Cluster expansion of a lattice gas on the spinel cation lattice: how to share the energy among clusters

The infinite spinel cation lattice has sites (1,1,−3), (3,−1,−1) of type A and (0,0,0), (2,2,0), (2,0,2), (0,2,2) of type B, repeated with periods (4,4,0), (4,0,4) and (0,4,4), with metric R² = x² + y² + z². Each site has an occupation n = 0 or 1, and H = Σ V nᵢnⱼ + Σ W nᵢnⱼnₖ − Σ μ nᵢ, counting each pair once, with couplings labelled by symmetry class. W₁ acts on every image of the equilateral triangle (0,0,0), (2,2,0), (2,0,2) (4/3 per site). W₂ acts on every image of the triangle (0,0,0), (−3,1,1), (0,2,2) (2 per site).

class | R² | example | pairs per site
1 | 8 | (0,0,0) to (2,2,0), B–B | 2
2 | 11 | (−3,1,1) to (0,0,0), A–B | 4
3 | 12 | (−1,3,−1) to (−3,1,1), A–A | 2/3

Bound the ground-state energy per site, E₀, for (V₁, V₂, V₃, W₁, W₂, μ) = (8, 2, 3, −2, 2, 11), (12, 7, 6, 2, 1, 8) and (12, 4, 2, −1, 2, 9).

With spatial averages θ = ⟨n⟩, P = ⟨nᵢnⱼ⟩ and T = ⟨nᵢnⱼnₖ⟩, the energy per site is E = 2V₁P₁ + 4V₂P₂ + (2/3)V₃P₃ + (4/3)W₁T₁ + 2W₂T₂ − (1/3)μθ_A − (2/3)μθ_B. If a cluster's energy ε averages to E over its symmetry images, then E₀ ≥ min ε. Equal shares divide each coefficient by the number of such terms in the cluster. Optimized shares, from a linear program, move weight between terms that are congruent under the lattice's symmetries. Consistent marginals also allow differences of congruent products that are not in H, which average to zero too. Every bound is checked exactly on all states. The clusters need not be nested, and a site's letter also stands for its value.

sites | cluster | terms in θ_A, θ_B, P₁, P₂, P₃, T₁, T₂ | states up to symmetry
7 | a (1,1,−3), b (3,−1,−1), c (0,0,0), d (2,2,0), e (1,−3,1), f (5,1,1), g (2,0,2) | 4, 3, 3, 9, 3, 1, 3 | 40
8 | a (1,1,−3), b (3,−1,−1), c (0,0,0), d (2,2,0), e (1,−3,1), f (5,1,1), g (2,0,2), k (0,2,2) | 4, 4, 6, 9, 3, 4, 3 | 80
10 | a (1,1,−3), b (0,−2,−2), c (4,2,−2), d (3,−1,−1), e (0,0,0), f (2,2,0), g (1,−3,1), k (5,1,1), l (4,−2,2), m (2,0,2) | 4, 6, 6, 18, 3, 1, 6 | 240
13 | a (1,1,−3), b (0,−2,−2), c (−2,0,−2), d (3,−1,−1), e (−1,3,−1), f (−2,−2,0), g (0,0,0), k (2,2,0), l (1,−3,1), m (−3,1,1), o (2,0,2), p (0,2,2), r (−1,−1,3) | 6, 7, 12, 24, 6, 8, 6 | 860

The 7-site cluster can be checked by hand. The table below lists its states up to symmetry, with their sums of the terms in θ_A, θ_B, P₁, P₂, P₃, T₁, T₂, and their energies.
For (8, 2, 3, −2, 2, 11), equal shares for (θ_A, θ_B, P₁, P₂, P₃, T₁, T₂) are (−11/12, −22/9, 16/3, 8/9, 2/3, −8/3, 4/3), which gives ε₁ ≥ −41/12. Adding (5/12)(a + e + f) − (5/4)b − (7/18)(ac + ad + ce + df + eg + fg) + (7/9)(bc + bd + bg), which averages to 0, gives ε₁′ ≥ −53/18.
For (12, 7, 6, 2, 1, 8), equal shares are (−2/3, −16/9, 8, 28/9, 4/3, 8/3, 2/3), which gives ε₂ ≥ −22/9. Adding (4/9)(a + e + f) − (4/3)b, which averages to 0, gives ε₂′ ≥ −2.
For (12, 4, 2, −1, 2, 9), equal shares are (−3/4, −2, 8, 16/9, 4/9, −4/3, 4/3), which gives ε₃ ≥ −11/4. Adding (1/2)(a + e + f) − (3/2)b − (1/9)(ac + ad + ce + df + eg + fg) + (2/9)(bc + bd + bg), which averages to 0, gives ε₃′ ≥ −9/4.

abcdefg | sums of its terms | 36ε₁ | 18ε₁′ | 9ε₂ | 9ε₂′ | 36ε₃ | 36ε₃′
0000000 | 0, 0, 0, 0, 0, 0, 0 | 0 | 0 | 0 | 0 | 0 | 0
0000001 | 0, 1, 0, 0, 0, 0, 0 | −88 | −44 | −16 | −16 | −72 | −72
0000010 | 1, 0, 0, 0, 0, 0, 0 | −33 | −9 | −6 | −2 | −27 | −9
0000011 | 1, 1, 0, 1, 0, 0, 0 | −89 | −44 | 6 | 10 | −35 | −21
0000110 | 2, 0, 0, 0, 0, 0, 0 | −66 | −18 | −12 | −4 | −54 | −18
0000111 | 2, 1, 0, 2, 0, 0, 0 | −90 | −44 | 28 | 36 | 2 | 30
0001001 | 0, 2, 1, 0, 0, 0, 0 | 16 | 8 | 40 | 40 | 144 | 144
0001011 | 1, 2, 1, 2, 0, 0, 1 | 95 | 41 | 96 | 100 | 293 | 303
0001100 | 1, 1, 0, 0, 0, 0, 0 | −121 | −53 | −22 | −18 | −99 | −81
0001101 | 1, 2, 1, 1, 0, 0, 0 | 15 | 8 | 62 | 66 | 181 | 195
0001110 | 2, 1, 0, 1, 0, 0, 0 | −122 | −53 | 0 | 8 | −62 | −30
0001111 | 2, 2, 1, 3, 0, 0, 1 | 94 | 41 | 118 | 126 | 330 | 354
0011001 | 0, 3, 3, 0, 0, 1, 0 | 216 | 108 | 192 | 192 | 600 | 600
0011011 | 1, 3, 3, 2, 0, 1, 1 | 295 | 141 | 248 | 252 | 749 | 759
0011110 | 2, 2, 1, 2, 0, 0, 0 | 14 | 8 | 84 | 92 | 218 | 246
0011111 | 2, 3, 3, 4, 0, 1, 2 | 374 | 174 | 304 | 312 | 898 | 918
0100000 | 1, 0, 0, 0, 0, 0, 0 | −33 | −39 | −6 | −18 | −27 | −81
0100001 | 1, 1, 0, 1, 0, 0, 0 | −89 | −53 | 6 | −6 | −35 | −81
0100010 | 2, 0, 0, 0, 1, 0, 0 | −42 | −36 | 0 | −8 | −38 | −74
0100011 | 2, 1, 0, 2, 1, 0, 0 | −66 | −41 | 40 | 32 | 18 | −14
0100110 | 3, 0, 0, 0, 2, 0, 0 | −51 | −33 | 6 | 2 | −49 | −67
0100111 | 3, 1, 0, 3, 2, 0, 0 | −43 | −29 | 74 | 70 | 71 | 53
0101001 | 1, 2, 1, 2, 0, 0, 0 | 47 | 29 | 90 | 78 | 245 | 207
0101011 | 2, 2, 1, 4, 1, 0, 1 | 150 | 74 | 158 | 150 | 410 | 382
0101100 | 2, 1, 0, 1, 1, 0, 0 | −98 | −50 | 12 | 4 | −46 | −74
0101101 | 2, 2, 1, 3, 1, 0, 0 | 70 | 41 | 124 | 116 | 298 | 274
0101110 | 3, 1, 0, 2, 2, 0, 0 | −75 | −38 | 46 | 42 | 7 | −7
0101111 | 3, 2, 1, 5, 2, 0, 1 | 173 | 86 | 192 | 188 | 463 | 449
0111001 | 1, 3, 3, 3, 0, 1, 0 | 279 | 159 | 270 | 258 | 765 | 735
0111011 | 2, 3, 3, 5, 1, 1, 1 | 382 | 204 | 338 | 330 | 930 | 910
0111110 | 3, 2, 1, 4, 2, 0, 0 | 93 | 53 | 158 | 154 | 351 | 341
0111111 | 3, 3, 3, 7, 2, 1, 2 | 485 | 249 | 406 | 402 | 1095 | 1085
1000110 | 3, 0, 0, 0, 0, 0, 0 | −99 | −27 | −18 | −6 | −81 | −27
1000111 | 3, 1, 0, 2, 0, 0, 0 | −123 | −53 | 22 | 34 | −25 | 21
1001111 | 3, 2, 1, 4, 0, 0, 1 | 93 | 41 | 140 | 152 | 367 | 405
1011111 | 3, 3, 3, 6, 0, 1, 3 | 453 | 207 | 360 | 372 | 1047 | 1077
1100110 | 4, 0, 0, 0, 3, 0, 0 | −60 | −30 | 12 | 12 | −60 | −60
1100111 | 4, 1, 0, 3, 3, 0, 0 | −52 | −26 | 80 | 80 | 60 | 60
1101111 | 4, 2, 1, 6, 3, 0, 1 | 196 | 98 | 226 | 226 | 516 | 516
1111111 | 4, 3, 3, 9, 3, 1, 3 | 588 | 294 | 474 | 474 | 1260 | 1260

For (8, 2, 3, −2, 2, 11), take particles only where x + y + z ≡ 0, 7 mod 8 (6-site cell, space group R3m). Its moments (θ_A, θ_B, P₁, P₂, P₃, T₁, T₂) are (1/2, 1/4, 0, 1/8, 0, 0, 0), so E₀ ≤ −8/3. The table gives a lowest state of each cluster under equal shares, and its lower bounds. Gaps, in brackets, are relative to the ordering energy (a uniformly random configuration’s energy minus this one’s), 7/6 + 8/3 = 23/6. An entry “same” repeats the bound to its left.

sites | lowest state | equal | optimized | marginals
7 | 1000111 | −41/12 (20%) | −53/18 (7.2%) | same
8 | 10001101 | −55/12 (50%) | −11/4 (2.2%) | −8/3
10 | 1010101110 | −15/4 (28%) | −53/18 (7.2%) | same
13 | 0001110000010 | −188/63 (8.3%) | −8/3 | same

So E₀ = −8/3. On 7 sites equal shares pick 1000111, which, averaged over the cluster's symmetries, gives ⟨b⟩ = 0 but ⟨a⟩ = 1, although these are congruent. On 8 sites optimized shares still allow 00011000 (3/4) and 01000001 (1/4), which give ⟨ag⟩ = 1/4 but ⟨ak⟩ = 0.

For (12, 7, 6, 2, 1, 8), take particles only at (1,1,−3), (6,0,−2), (−2,−2,0), (4,4,0), (−2,6,0), (4,−2,2), (0,2,2), (−5,3,3), (−2,0,6), with periods (8,−4,4), (4,8,−4), (−4,4,8) (42-site cell, space group R-3). Its moments are (1/7, 1/4, 0, 0, 1/28, 0, 0), so E₀ ≤ −11/7. Gaps, in brackets, are relative to the ordering energy, 127/12 + 11/7 = 1021/84.

sites | lowest state | equal | optimized | marginals
7 | 0001100 | −22/9 (7.2%) | −2 (3.5%) | same
8 | 10001101 | −10/3 (14%) | −2 (3.5%) | −16/9 (1.7%)
10 | 0010100010 | −8/3 (9.0%) | −40/21 (2.7%) | same
13 | 0000110000100 | −124/63 (3.3%) | −5/3 (0.78%) | same

So −5/3 ≤ E₀ ≤ −11/7.

For (12, 4, 2, −1, 2, 9), take the structure found for (12, 7, 6, 2, 1, 8). Its moments are (1/7, 1/4, 0, 0, 1/28, 0, 0), so E₀ ≤ −79/42. Gaps, in brackets, are relative to the ordering energy, 37/6 + 79/42 = 169/21.

sites | lowest state | equal | optimized | marginals
7 | 0001100 | −11/4 (11%) | −9/4 (4.6%) | same
8 | 10001101 | −15/4 (23%) | −9/4 (4.6%) | −32/15 (3.1%)
10 | 0010100010 | −3 (14%) | −15/7 (3.3%) | same
13 | 0010000110001 | −157/63 (7.6%) | −25/12 (2.5%) | same

So −25/12 ≤ E₀ ≤ −79/42.

The linear programs for the two largest clusters took 0.1 s on 10 sites and 0.4 s on 13 sites.